Stark shift of 2-aminopropionitrile at 20 kV/cm

Treat 2-aminopropionitrile (SMILES CC(N)C#N), with the dihedral C(also bonded to N)–C–N–(lone pair) near 60°, as a rigid rotor with principal axes a, b and c, ignoring nuclear spin and any torsion or inversion (whose tunnelling can average away a component of a real dipole). Its calculated dipole (B3LYP/def2-SVPD) is 4.16 D along the a axis, 0.09 D along the b axis and 1.86 D along the c axis. With no angular momentum about the field, a state is a function of the field's direction n = (x, y, z) in the frame (a, b, c). In GHz, with its rounded rotational constants, a coupling of 0.5034 per D·kV/cm and L = −i n×∇ on the unit sphere,

H = 8.46 L_x² + 3.97 L_y² + 2.92 L_z² − 41.9x − 0.9y − 18.7z.

Bound its lowest eigenvalue E, and how well 20 kV/cm orients the dipole. All claims are about this model, not about experiment.

Bounds, including derived ones and any figure marked "at least", are rounded outwards (lower ones down, upper ones up), and the field term's minimum is rounded down. Gaps and percentages come from the printed bounds.

The field term alone gives E ≥ −45.8924. To use the kinetic energy, take Barta's bound E ≥ min Hψ/ψ with ψ = exp(k·n). The linear part of this local energy is (6.89k_x − 41.9)x + (11.38k_y − 0.9)y + (12.43k_z − 18.7)z, and the rest is −8.46(n×k)_x² − 3.97(n×k)_y² − 2.92(n×k)_z². Cancelling the linear part, with k ≈ (6.08, 0.0791, 1.5), proves E ≥ −156, worse than before. The better choice k = (2.027, 0.03, 0.713) has

Hψ/ψ ≈ −27.934x − 0.559y − 9.837z − 2.021x² + 0.355xy + 11.475xz − 16.298y² + 0.362yz − 16.319z².

Add 18.35(x² + y² + z² − 1), which is zero, and complete the squares:

16.33(x + 0.01087y + 0.3514z − 0.8553)² + 2.05(y + 0.05784z − 0.06216)² + 0.007811(z − 0.4726)² − 30.306.

Done in exact fractions, this gives E ≥ −30.31.

From above, k = (2.34, 0.04, 0.8) has |⟨n⟩| = coth 2|k| − 1/(2|k|) = 0.7979418, with |k| = 2.473297, and energy (0.7979418/2.473297)(3.445·2.34² + 5.69·0.04² + 6.215·0.8² − 41.9·2.34 − 0.9·0.04 − 18.7·0.8). Hence E ≤ −29.097.

For a convergent ladder, keep the spherical harmonics up to J, and within the rest replace the field term by its minimum, about −45.8924. That lowers H and leaves only shell J + 1 coupled; higher shells lie above 2.92(J + 2)(J + 3) − 45.8924. At J = 0 the coupled levels solve E = −41.9²/[3(−39.00 − E)] − 0.9²/[3(−34.51 − E)] − 18.7²/[3(−33.46 − E)], and the bound is the least of all these.

J | lower | Ritz (upper) | gap/|E| | time
0 | −52 | 0 | 178% | 5 ms
1 | −42 | −22 | 69% | 6 ms
2 | −31.0 | −28.2 | 9.6% | 5 ms
3 | −29.22 | −29.07 | 0.51% | 6 ms
4 | −29.1553 | −29.1507 | 0.016% | 7 ms
5 | −29.153775 | −29.153690 | 0.00029% | 10 ms
6 | −29.153755 | −29.153753 | 6.9×10⁻⁶% | 10 ms

So the exponentials miss E by 4.0% from below and 0.19% from above, and the ladder passes them at J = 3 and J = 4. Second-order perturbation theory, −(41.9²/6.89 + 0.9²/11.38 + 18.7²/12.43)/3 = −94.3, is too low by at least 65. Harmonic libration about the field, with quanta 18.75 and 19.12, gives half their sum less 45.8924, or −26.96, too high by at least 2.1. Taken alone, the dipole along a gives [−26.698, −26.697], the dipole along b gives [−0.023692, −0.023691] and the dipole along c gives [−6.8557, −6.8556]; their sum is too low by at least 4.4.

E is concave in the field, and its slope against the relative field is −√(41.9² + 0.9² + 18.7²)⟨cos⟩, for the angle between dipole and field. At 19.8 and 20.2 kV/cm it is at least −28.78967 and −29.51832, against at most −29.15375 midway. So (−28.78967 + 29.15375)/0.01 ≤ √(41.9² + 0.9² + 18.7²)⟨cos⟩ ≤ (−29.15375 + 29.51832)/0.01, and for 2-aminopropionitrile ⟨cos⟩ lies in [0.7933, 0.7945]. The last Ritz state has ⟨n⟩ = (0.754, 0.013, 0.257), uncertified, for a dipole along (0.913, 0.02, 0.407). The next eigenvalue of this H, 6.89 above E without a field, lies in [−7.211931, −7.211905] by the last row's matrices, which is 21.9418 to 21.9419 above it.

Gaps and ratios use the printed bounds unless stated. Intermediate decimals and uncertified values are each rounded from full precision. The comparisons with E use the table's best bounds, which are tighter than the worked exponentials'.